A sum of squares for two coupled anharmonic coordinates

(a) A particle in two dimensions has H = −∇² + V with V = x⁴/4 − x²y²/4 + 9y⁴ − 2xy² (ħ²/2m = 1). E₀ is its lowest energy. Enclose E₀ between a sum of squares and a Gaussian.
(b) As in (a), with V = x⁴/4 − x²y²/2 + 9y⁴ − 2xy².
(c) As in (a), with V = x⁴/4 − x²y² + 9y⁴ − 2xy².

Bounds are rounded outwards (lower ones down, upper ones up). Gaps and percentages come from the rounded numbers as printed.

(a) For any real vector field W, H = ΣAᵢ†Aᵢ + U with Aᵢ = ∂ᵢ + Wᵢ and U = V + div W − |W|². So E₀ ≥ min U.

W = (x/2, y/2) has div W = 1 and |W|² = x²/4 + y²/4, so
  U = x⁴/4 − x²y²/4 + 9y⁴ − 2xy² − x²/4 − y²/4 + 1
    = (1/4)(x² − 5y²/2 − 1/2)² + (119/16)(y² − 15/119)² + (xy − y)² + 195/238
and E₀ ≥ 195/238 > 0.81.

W = (x/2, 3y/2) has div W = 2 and |W|² = x²/4 + 9y²/4, so
  U = x⁴/4 − x²y²/4 + 9y⁴ − 2xy² − x²/4 − 9y²/4 + 2
    = (1/4)(x² − y² − 1)² + (35/4)(y² − 3x/35 − 13/70)² + (1/4)(xy − y)² + (13/70)(x − 3/4)² + y²/4 + 43/32
and E₀ ≥ 43/32 > 1.34.

W = (2x/3 − 1/3, 2y) has div W = 8/3 and |W|² = 4x²/9 + 4y² − 4x/9 + 1/9, so
  U = x⁴/4 − x²y²/4 + 9y⁴ − 2xy² − 4x²/9 − 4y² + 4x/9 + 23/9
    = (1/4)(x² − y²/2 − 11/9)² + (143/16)(y² − 16x/143 − 310/1287)² + (47/858)(x − 16/47)² + 701/423
and E₀ ≥ 701/423 > 1.65.

Upper bound. Let ψ² be Gaussian with variances (α, β) and mean (x₀, 0), so that its kinetic energy is 1/(4α) + 1/(4β). Here ⟨V⟩ = x₀⁴/4 + 3x₀²α/2 + 3α²/4 − x₀²β/4 − αβ/4 + 27β² − 2x₀β. With α = 2/3, β = 1/6 and x₀ = 1/6, E₀ ≤ (3/8 + 3/2) + (1873/5184 − 25/864 + 3/4 − 1/18) = 15043/5184 < 2.91.

So 1.65 ≤ E₀ ≤ 2.91, a gap of 45% of the zero-point energy (2.81). Numerically (uncertified) E₀ ≈ 2.796. On the same scale the lower bounds 0.81, 1.34 and 1.65 miss it by 71%, 52% and 41%, and the upper by 4.1%.

(b) W = (x/2, y/2) has div W = 1 and |W|² = x²/4 + y²/4, so
  U = x⁴/4 − x²y²/2 + 9y⁴ − 2xy² − x²/4 − y²/4 + 1
    = (1/4)(x² − 3y² − 1/2)² + (27/4)(y² − 4/27)² + (xy − y)² + 341/432
and E₀ ≥ 341/432 > 0.78.

W = (x/2, 3y/2) has div W = 2 and |W|² = x²/4 + 9y²/4, so
  U = x⁴/4 − x²y²/2 + 9y⁴ − 2xy² − x²/4 − 9y²/4 + 2
    = (1/4)(x² − 3y²/2 − 1)² + (135/16)(y² − 4x/45 − 26/135)² + (1/4)(xy − y)² + (11/60)(x − 26/33)² + 131/99
and E₀ ≥ 131/99 > 1.32.

W = (x/2 − 1/2, 2y) has div W = 5/2 and |W|² = x²/4 + 4y² − x/2 + 1/4, so
  U = x⁴/4 − x²y²/2 + 9y⁴ − 2xy² − x²/4 − 4y² + x/2 + 9/4
    = (1/4)(x² − y² − 5/6)² + (35/4)(y² − 4x/35 − 53/210)² + (11/210)(x − 1/22)² + 401/264
and E₀ ≥ 401/264 > 1.51.

W = (3x/5 − 7y²/5, 9y/5) has div W = 12/5 and |W|² = 49y⁴/25 − 42xy²/25 + 9x²/25 + 81y²/25, so
  U = x⁴/4 − x²y²/2 + 176y⁴/25 − 8xy²/25 − 9x²/25 − 81y²/25 + 12/5
    = (1/4)(x² − y² − 41/50)² + (679/100)(y² − 16x/679 − 365/1358)² + (3139/67900)(x − 40/43)² + 91449/53750
and E₀ ≥ 91449/53750 > 1.70.

Upper bound. Here ⟨V⟩ = x₀⁴/4 + 3x₀²α/2 + 3α²/4 − x₀²β/2 − αβ/2 + 27β² − 2x₀β. With α = 2/3, β = 1/6 and x₀ = 1/6, E₀ ≤ (3/8 + 3/2) + (1873/5184 − 25/432 + 3/4 − 1/18) = 14893/5184 < 2.88.

So 1.70 ≤ E₀ ≤ 2.88, a gap of 42% of the zero-point energy (2.79). Numerically (uncertified) E₀ ≈ 2.765. On the same scale the lower bounds 0.78, 1.32, 1.51 and 1.70 miss it by 71%, 52%, 45% and 38%, and the upper by 4.1%.

(c) W = (x/2, y/2) has div W = 1 and |W|² = x²/4 + y²/4, so
  U = x⁴/4 − x²y² + 9y⁴ − 2xy² − x²/4 − y²/4 + 1
    = (1/4)(x² − 4y² − 1/2)² + 5(y² − 9/40)² + (xy − y)² + 219/320
and E₀ ≥ 219/320 > 0.68.

W = (x/2, 3y/2) has div W = 2 and |W|² = x²/4 + 9y²/4, so
  U = x⁴/4 − x²y² + 9y⁴ − 2xy² − x²/4 − 9y²/4 + 2
    = (1/4)(x² − 5y²/2 − 1)² + (119/16)(y² − 12x/119 − 32/119)² + (1/4)(xy − y)² + (83/476)(x − 96/83)² + y²/4 + 325/332
and E₀ ≥ 325/332 > 0.97.

W = (2x/3 − 1/3, 5y/3) has div W = 7/3 and |W|² = 4x²/9 + 25y²/9 − 4x/9 + 1/9, so
  U = x⁴/4 − x²y² + 9y⁴ − 2xy² − 4x²/9 − 25y²/9 + 4x/9 + 20/9
    = (1/4)(x² − 2y² − 11/9)² + 8(y² − x/8 − 1/4)² + (1/24)(x − 2/3)² + 431/324
and E₀ ≥ 431/324 > 1.33.

W = (x/2 − 3y²/2, 3y/2) has div W = 2 and |W|² = 9y⁴/4 − 3xy²/2 + x²/4 + 9y²/4, so
  U = x⁴/4 − x²y² + 27y⁴/4 − xy²/2 − x²/4 − 9y²/4 + 2
    = (1/4)(x² − 2y² − 5/6)² + (23/4)(y² − x/23 − 37/138)² + (43/276)(x − 37/86)² + 2857/2064
and E₀ ≥ 2857/2064 > 1.38.

Upper bound. Here ⟨V⟩ = x₀⁴/4 + 3x₀²α/2 + 3α²/4 − x₀²β − αβ + 27β² − 2x₀β. With α = 2/3, β = 1/6 and x₀ = 1/6, E₀ ≤ (3/8 + 3/2) + (1873/5184 − 25/216 + 3/4 − 1/18) = 14593/5184 < 2.82.

So 1.38 ≤ E₀ ≤ 2.82, a gap of 53% of the zero-point energy (2.74). Numerically (uncertified) E₀ ≈ 2.697. On the same scale the lower bounds 0.68, 0.97, 1.33 and 1.38 miss it by 74%, 63%, 50% and 48%, and the upper by 4.5%.